Classical Heisenberg spins on the square lattice, with J₁, J₃ and J₅

The infinite square lattice consists of the integer points (x, y), with metric R² = x² + y². Each site has a classical unit vector S in three dimensions, and H = Σ J Sᵢ·Sⱼ, counting each pair once, with couplings labelled by symmetry class.

class | R² | example | pairs per site
1 | 1 | (0,0) to (1,0) | 2
3 | 4 | (0,0) to (2,0) | 2
5 | 8 | (0,0) to (2,2) | 2

Bound the ground-state energy per site, E₀, for (J₁, J₃, J₅) = (−10, 9, −10), (3, 1, −1), (−12, 1, 1) and (12, 7, 1).

Decimal bounds are rounded outwards (lower ones down, upper ones up). The field that saturates the spins is rounded up, and gaps come from the printed bounds.

The Luttinger–Tisza method relaxes |S| = 1 on every site to ⟨|S|²⟩ = 1 on average. The energy is then a quadratic form in Fourier modes, so E₀ ≥ min λ(k), where λ is Λ = ½ Σ J e^(ik·r), summed over the separations r. Here k·r = ux + vy.
Λ = J₁(cos u + cos v) + J₃(cos 2u + cos 2v) + 2J₅ cos 2u cos 2v

Symmetric points of the zone give:
k₁ = (0°, 0°): 2J₁ + 2J₃ + 2J₅
k₂ = (180°, 0°): 2J₃ + 2J₅
k₃ = (180°, 180°): 2J₃ + 2J₅ − 2J₁

For (−10, 9, −10), in terms of each class's mean C = ⟨Sᵢ·Sⱼ⟩, the energy per site is E = −20C₁ + 18C₃ − 20C₅ ≥ −58. A squared sum of the spins a, b, c, … of a cluster is never negative, and averaging it over the cluster's symmetry images constrains these means. Brackets give the classes of its pairs. Elaborate squares can do better than simple ones, but are listed only where they match the best bound from λ.
On the straight row a (0,0), b (1,0), c (2,0) [ab, bc in class 1; ac in 3], L₁ = ⟨|a − b + c|²⟩ = 3 − 4C₁ + 2C₃ ≥ 0. So E + 43 = 5L₁ + 8(1 + C₃) + 20(1 − C₅) ≥ 0.
In floating point, λ = −22, −2, 18 at the symmetric points. A numerical search suggests the line k = (q, q). Along it, with t = cos q, λ = −80t⁴ + 116t² − 20t − 38, which is least at t = 0.0871. The least found is −38.8666, at k = (85°, 85°). A grid of N steps along each reciprocal period misses at most B(2π/N)²/8, where B sums bounds on Λ's second derivatives in those phases. With B = 252, the grids N = 8, 64, 8192 (refined only where needed, in interval arithmetic) have the least λ = −38, −38.8533, −38.86658, and so prove E₀ ≥ −57.5, −39.16, −38.8666.
Coplanar spins at azimuth k·r on the site at r, with k = (85°, 85°), all at polar angle 90° (as whenever none is given), have C = (0.087156, −0.984808, 0.969846) and E ≤ −38.8665. So −38.8666 ≤ E₀ ≤ −38.8665. Relative to the size of the upper bound, the gaps were 49% (bonds), 11% (squares) and 0.00026% (Luttinger–Tisza, all from the grid and rounding). The lower bound used only ⟨|S|²⟩ = 1, so it holds for every mode. The uniform mode has eigenvalue −22, so at magnetization M, E ≥ −38.8666 + 16.8666M², and a field h ≥ 33.74, which adds −hM, saturates the spins.

For (3, 1, −1), E = 6C₁ + 2C₃ − 2C₅ ≥ −10.
On the 4-site cluster a (1,0), b (2,0), c (0,1), d (0,2) [ab, cd in 1; ac in a further class 2, with R² = 2; ad, bc in a further class 4, with R² = 5; bd in 5], ⟨|a + 2b − c − 2d|²⟩ = 10 + 8C₁ − 8C₅ − 2C₂ − 8C₄, so 5 + 4C₁ − 4C₅ − C₂ − 4C₄ ≥ 0. On a (0,−1), b (0,0), c (1,0), d (2,0), e (0,1) [ab, bc, be, cd in 1; ac, ce in 2; ae, bd in 3; ad, de in 4], ⟨|2a + 3b + c + 2d + 2e|²⟩ = 22 + 34C₁ + 20C₃ + 8C₂ + 16C₄, so 11 + 17C₁ + 10C₃ + 4C₂ + 8C₄ ≥ 0. On a (1,−1), b (0,0), c (1,0), d (2,0), e (0,1), f (2,1) [ac, bc, be, cd, df in 1; ab, ad, ce, cf in 2; bd, ef in 3; ae, af, bf, de in 4], ⟨|3b + c + 3d + 2e + 2f − a|²⟩ = 28 + 34C₁ + 26C₃ − 4C₂ + 16C₄, so 14 + 17C₁ + 13C₃ − 2C₂ + 8C₄ ≥ 0. Adding these three with weights 6, 2 and 1 cancels C₂ and C₄ and leaves 66 + 75C₁ + 33C₃ − 24C₅ ≥ 0, or L₂ = 22 + 25C₁ + 11C₃ − 8C₅ ≥ 0. So E + 6 = (2/11)L₂ + (16/11)(1 + C₁) + (6/11)(1 − C₅) ≥ 0.
Here λ = 6, 0, −6 at the symmetric points. The least found is −6, at k₃.
Collinear spins with k = (180°, 180°) have C = (−1, 1, 1) and E = −6. So E₀ = −6. The gaps were 67% (bonds) and 0 (squares).

For (−12, 1, 1), E = −24C₁ + 2C₃ + 2C₅ ≥ −28.
On the sites of L₁, ⟨|a − 2b + c|²⟩ = 6 − 8C₁ + 2C₃, so L₃ = 3 − 4C₁ + C₃ ≥ 0.
On the square a (0,0), b (2,0), c (0,2), d (2,2) [ab, ac, bd, cd in 3; ad, bc in 5], ⟨|a − b − c + d|²⟩ = 4 − 8C₃ + 4C₅, so L₄ = 1 − 2C₃ + C₅ ≥ 0. So E + 20 = 6L₃ + 2L₄ ≥ 0.
Here λ = −20, 4, 28 at the symmetric points. The least found is −20, at k₁.
Collinear spins with k = (0°, 0°) have C = (1, 1, 1) and E = −20. So E₀ = −20. The gaps were 40% (bonds) and 0 (squares).

For (12, 7, 1), E = 24C₁ + 14C₃ + 2C₅ ≥ −40.
On the sites of L₁, L₅ = ⟨|a + b + c|²⟩ = 3 + 4C₁ + 2C₃ ≥ 0.
On the centred square a (0,0), b (2,0), c (1,1), d (0,2), e (2,2) [ac, bc, cd, ce in 2; ab, ad, be, de in 3; ae, bd in 5], ⟨|a + b − c + d + e|²⟩ = 5 + 8C₃ + 4C₅ − 8C₂ ≥ 0. On the centred square a (0,−1), b (−1,0), c (0,0), d (1,0), e (0,1) [ac, bc, cd, ce in 1; ab, ad, be, de in 2; ae, bd in 3], ⟨|a + b + 2c + d + e|²⟩ = 8 + 16C₁ + 4C₃ + 8C₂, so 2 + 4C₁ + C₃ + 2C₂ ≥ 0. Adding these two with weights 1 and 4 cancels C₂ and leaves L₆ = 13 + 16C₁ + 12C₃ + 4C₅ ≥ 0. So E + 37/2 = 4L₅ + (1/2)L₆ ≥ 0.
Here λ = 40, 16, −8 at the symmetric points. A numerical search suggests the line k = (q, q). Along it, with t = cos q, λ = 8t⁴ + 20t² + 24t − 12, which is least at t = −1/2. The least found is −37/2, at k = (120°, 120°).
Coplanar spins with k = (120°, 120°) have C = (−1/2, −1/2, 1/4) and E = −37/2. So E₀ = −37/2. The gaps were 116% (bonds) and 0 (squares).